Jaynes–Cummings–Hubbard model on the trellis lattice at filling 1

Each site of the infinite trellis lattice (the 3.3.3.4.4 tiling, of ladders joined by zigzag bonds) holds any number of photons a, and one two-level atom with lowering operator σ, so that n = a†a + σ†σ counts excitations. A site has 2 leg bonds, 1 rung bond and 2 zigzag bonds.
H = −Σ_leg K_ij − Σ_rung K_ij − Σ_zigzag K_ij + Σ u_i, with K_ij = a_i†a_j + h.c. and u = 6σ†σ − 12(a†σ + σ†a).
Bound e, the lowest energy per site at mean density ⟨n⟩ = 1.

Bounds and percentage ranges are rounded outwards (lower ends down, upper ends up). Gaps and other percentages come from the printed numbers.

Anderson's bound writes H as a sum of overlapping cluster Hamiltonians h, each at least its lowest level. A chemical potential handles the density: replacing u by v = u + 10.2n shifts e by 10.2. Each h conserves N = Σ n, so small N can be diagonalized (levels at or near the minimum are rounded down, to certified floors). For the tail of large N, h is bounded by a sum of one-site floors, since ±K_ij ≤ n_i + n_j, and a tangent to the lower polariton, 3 − √(9 + 144n), gives u ≥ −25/4 − 4n.
A leg bond has h = −K₁₂ + 0.2(v₁ + v₂). On |σ, σ⟩, |a, σ⟩, |a, a⟩, |aσ, 0⟩, |a², 0⟩ (symmetrized) it is [6.48, −2.4√2, 0, 0, 0; −2.4√2, 5.28, −2.4√2, −1, 0; 0, −2.4√2, 4.08, 0, −2; 0, −1, 0, 5.28, −2.4√2; 0, 0, −2, −2.4√2, 4.08]. For N = 0…7 the lowest levels are 0, −0.5, −0.7413, −0.732, −0.574, −0.318, 0.01, 0.393. For whole n the floor is 0.24n − 1.25 ≥ 0.24n − 1.25 on each end, so h ≥ 0.24N − 2.5, which is at least −0.58 from N = 8 on.
A rung bond has the same h as a leg bond.
A zigzag bond has the same h as a leg bond.
So e ≥ −10.2 − 0.7413 + 1/2 × (−0.7413) − 0.7413 ≥ −12.054.

Trial states bound e from above. The best Gutzwiller product of one-site states that was found has probabilities P(0), P(1), … ≈ 0.280, 0.487, 0.191, 0.037, 0.005, <0.001, … with |⟨a⟩| = 0.86 and |⟨σ⟩| = 0.40. From its unrounded amplitudes, on-site energy −7.9374 and hopping −3.7155 give e ≤ −11.652. Products of clusters of 2 sites, holding 1/2 of the zigzag bonds, give −11.656. Those of 3 sites, holding 1/3 of the leg bonds and 2/3 of the zigzag bonds, give −11.661.

In the table, a cluster's bonds first have equal weights within a class, each with its share of its ends. Then each u, n and bond gets its own weight. The chemical potential is optimized for every entry. Sectors up to the listed N (lower for a row's smaller clusters) are certified one by one, on symmetric states, which hold the lowest level by Perron–Frobenius. Gaps from the reweighted bounds to −11.661 are relative to T = 3.71, the size of the hopping energy in the cluster product.
clusters | sites | N ≤ | states in the largest sector | e ≥ (equal) | e ≥ (reweighted) | gap | seconds
bonds | 2, 2, 2 | 18 | 37 | −12.054 | −12.054 | 11% | 0.2
pairs of adjacent bonds of one class + rung bonds | 3, 3, 2 | 13 | 352 | −11.935 | −11.930 | 7.3% | 0.9
triangles + rung bonds | 3, 2 | 13 | 352 | −11.932 | −11.928 | 7.2% | 0.5
4-rings + zigzag bonds | 4, 2 | 16 | 2776 | −11.929 | −11.920 | 7.0% | 0.6
two triangles on one bond + rung bonds | 4, 2 | 16 | 5520 | −11.879 | −11.872 | 5.7% | 1

Once averaged over the lattice's symmetries, a state has the same ⟨n⟩, ⟨u⟩ and ⟨K⟩ throughout each class, and reweighting exploits that. The optimum of the equally weighted two triangles on one bond + rung bonds has these uncertified averages:
part | averages | its best share of the class's u or K
α: 2 sites of degree 3 | ⟨n⟩ = 1.00, ⟨u⟩ = −8.13 | 0.54
β: 2 sites of degree 2 | ⟨n⟩ = 1.00, ⟨u⟩ = −8.17 | 0.31
2 zigzag bonds α–β | ⟨K⟩ = 1.47 | 0.55
1 zigzag bond α–α | ⟨K⟩ = 1.47 | 0.45
2 leg bonds α–β | ⟨K⟩ = 1.48 | 1.00
γ: 2 sites of degree 1 | ⟨n⟩ = 1.00, ⟨u⟩ = −8.41 | 0.15
1 rung bond γ–γ | ⟨K⟩ = 1.46 | 1.00
After reweighting, ⟨u⟩ = −8.19 on sites, ⟨K⟩ = 1.45 on zigzag bonds, ⟨K⟩ = 1.46 on leg bonds and ⟨K⟩ = 1.53 on rung bonds. Leaving the weights of n, of u or of the bonds unoptimized gives −11.875, −11.879 or −11.872. With all weights free, also making equivalent sites agree on every P(n) up to n = 4 gives −11.853. Thus −11.853 ≤ e ≤ −11.661, and the Gutzwiller bound is too high by 0.24% to 5.5% of T.

With the hopping scaled by s, using reweighted two triangles on one bond + rung bonds:
s | e ≥ | Gutzwiller e ≤
1/4 | −9.568 | −9.384
1/2 | −10.171 | −9.937
3/4 | −10.979 | −10.751
5/4 | −12.810 | −12.601
3/2 | −13.780 | −13.582
2 | −15.786 | −15.611
As e is concave in s, the true hopping energy at s = 1 is at least (−15.786 + 11.661)/1 = −4.125 and at most (−11.661 + 10.171)/0.5 = −2.98.